Stretching zero-point energy of dibromomethane

Consider the 4 bonds of dibromomethane (SMILES BrCBr), leaving out all other motion: 1 and 2 are C–Br (1.945 Å, a = 1.63 Å⁻¹); 3 and 4 are C–H (1.094 Å, a = 1.96 Å⁻¹). With Δrᵢ a bond's extension and aᵢ its Morse parameter, let xᵢ = aᵢΔrᵢ ∈ ℝ, pᵢ = −i∂/∂xᵢ and yᵢ = 1 − exp(−xᵢ). Wilson's kinetic matrix and B3LYP/def2-SVP force constants, rounded and without couplings under 0.4%, give symmetric matrices g and f. In cm⁻¹, H = p·gp + y·fy, with

p·gp = 4.3(p₁² + p₂²) + 69.7(p₃² + p₄²) − 3.1p₁p₂ − 2.7(p₁p₃ + p₁p₄ + p₂p₃ + p₂p₄) − 4p₃p₄,
y·fy = 25300(y₁² + y₂²) + 36400(y₃² + y₄²) + 7300y₁y₂ + 520(y₁y₃ + y₁y₄ + y₂y₃ + y₂y₄).

Bound its lowest eigenvalue E. All claims are about this model, not about experiment.

Bounds, including any figure marked "at least", are rounded outwards (lower ones down, upper ones up); within lower bounds, ε and d·η/2 are rounded up, and the bonds' energies down, while the full N is shrunk slightly. The percentages below come from the printed numbers.

Uncoupled, each bond would be a Morse oscillator with energy √(gᵢᵢfᵢᵢ) − gᵢᵢ/4, in all 2·328.758 + 2·1575.396 = 3808.308. Since |2gᵢⱼpᵢpⱼ| ≤ ε(gᵢᵢpᵢ² + gⱼⱼpⱼ²) for ε = |gᵢⱼ|/√(gᵢᵢgⱼⱼ), and likewise for f, paying for the cross terms leaves the shares (0.483, 0.483, 0.815, 0.815) of the gᵢᵢ and (0.837, 0.837, 0.982, 0.982) of the fᵢᵢ. So E ≥ 2·209.19 + 2·1410.75 = 3239.88, and with one quantum in bond 1 the next level is at least 3655.16.

Completing a square with any vector field F(x) gives p·gp ≥ div F − F·g⁻¹F. Take F = N(y − η) for a matrix N with diagonal d, so that div F = Σdᵢ(1 − yᵢ), and put η = f⁻¹d/2. What remains is a quadratic form, and

E ≥ tr N − d·η/2 whenever f − Nᵀg⁻¹N ⪰ 0.

For N = diag(220.4, 220.4, 1498.3, 1498.3) that matrix has the pivots 12000, 11800, 2550, 5.83, and E ≥ 3437.4 − 31.53. The choice N = √(gf) makes the matrix vanish. Its trace is half the sum of the harmonic frequencies 553.0, 711.8, 3139.8, 3231.0, which before their rounding is at least 3817.828. It has d = (316.67, 316.67, 1592.24, 1592.24) and η = (0.00508, 0.00508, 0.0218, 0.0218), whose unrounded values give d·η/2 ≤ 36.318. A rounded version that passes the test exactly is N = [316.67, −39.21, −26.23, −26.23; −39.21, 316.67, −26.23, −26.23; −11.63, −11.63, 1592.23, −23.27; −11.63, −11.63, −23.27, 1592.23], which gives 3781.48.

From above, take the product of exp(−bᵢ(1 − mᵢ)xᵢ + bᵢyᵢ), with b = (76.71, 76.71, 22.85, 22.85) and means ⟨y⟩ = m = (0.0053, 0.0053, 0.0218, 0.0218). Its energy is 1886.03 (kinetic) + 1886.34 (variances) + 36.46 (m·fm). Ritz's method multiplies it by polynomials in y. Each distance below is to the best opposite bound, 3781.510 or 3781.589, relative to the anharmonic correction 36.318.

method | bound | distance | time
N diagonal | ≥ 3405.87 | 1030% | 20 ms
N full (16 entries) | ≥ 3781.510 | 0.22% | 10 ms
degree 0 (1 function) | ≤ 3808.9 | 75% | 30 ms
degree 2 (15 functions) | ≤ 3782.9 | 3.8% | 30 ms
degree 4 (70 functions) | ≤ 3781.66 | 0.41% | 30 ms
degree 6 (210 functions) | ≤ 3781.592 | 0.23% | 40 ms
degree 8 (495 functions) | ≤ 3781.589 | 0.22% | 40 ms

Temple's inequality cannot start, since 3655.16 is 126 below the trial energy. So 3781.510 ≤ E ≤ 3781.589 for dibromomethane, and the uncoupled value is too high by at least 26.

Forcing some entries of N to zero, and maximizing its trace again, shows what the 3 kinds of pair with the largest |NᵢⱼNⱼᵢ| are worth; the loss is the fall in the lower bound. Couplings are relative to the geometric mean of the diagonal, and the correlation of the y's is the Ritz state's.

pairs | bonds | in g | in f | correlation | loss
(1,2) | C–Br, C–Br | −0.360 | 0.144 | −0.261 | 77
(3,4) | C–H, C–H | −0.029 | 0 | −0.014 | 45
(1,3) (1,4) (2,3) (2,4) | C–Br, C–H | −0.078 | 0.009 | −0.033 | 130

For other masses, recalculate the full N, and the Ritz value at degree 8 with b and m adapted to the new g. A deuteron on bond 3 makes g₃₃ = 37.6 and 3364.404 ≤ E ≤ 3364.488.

Gaps and ratios use the printed bounds unless stated. Intermediate decimals and uncertified values are each rounded from full precision. The final lower bound is that of the full N, kept to eight decimals. The rounded N that is printed proves less.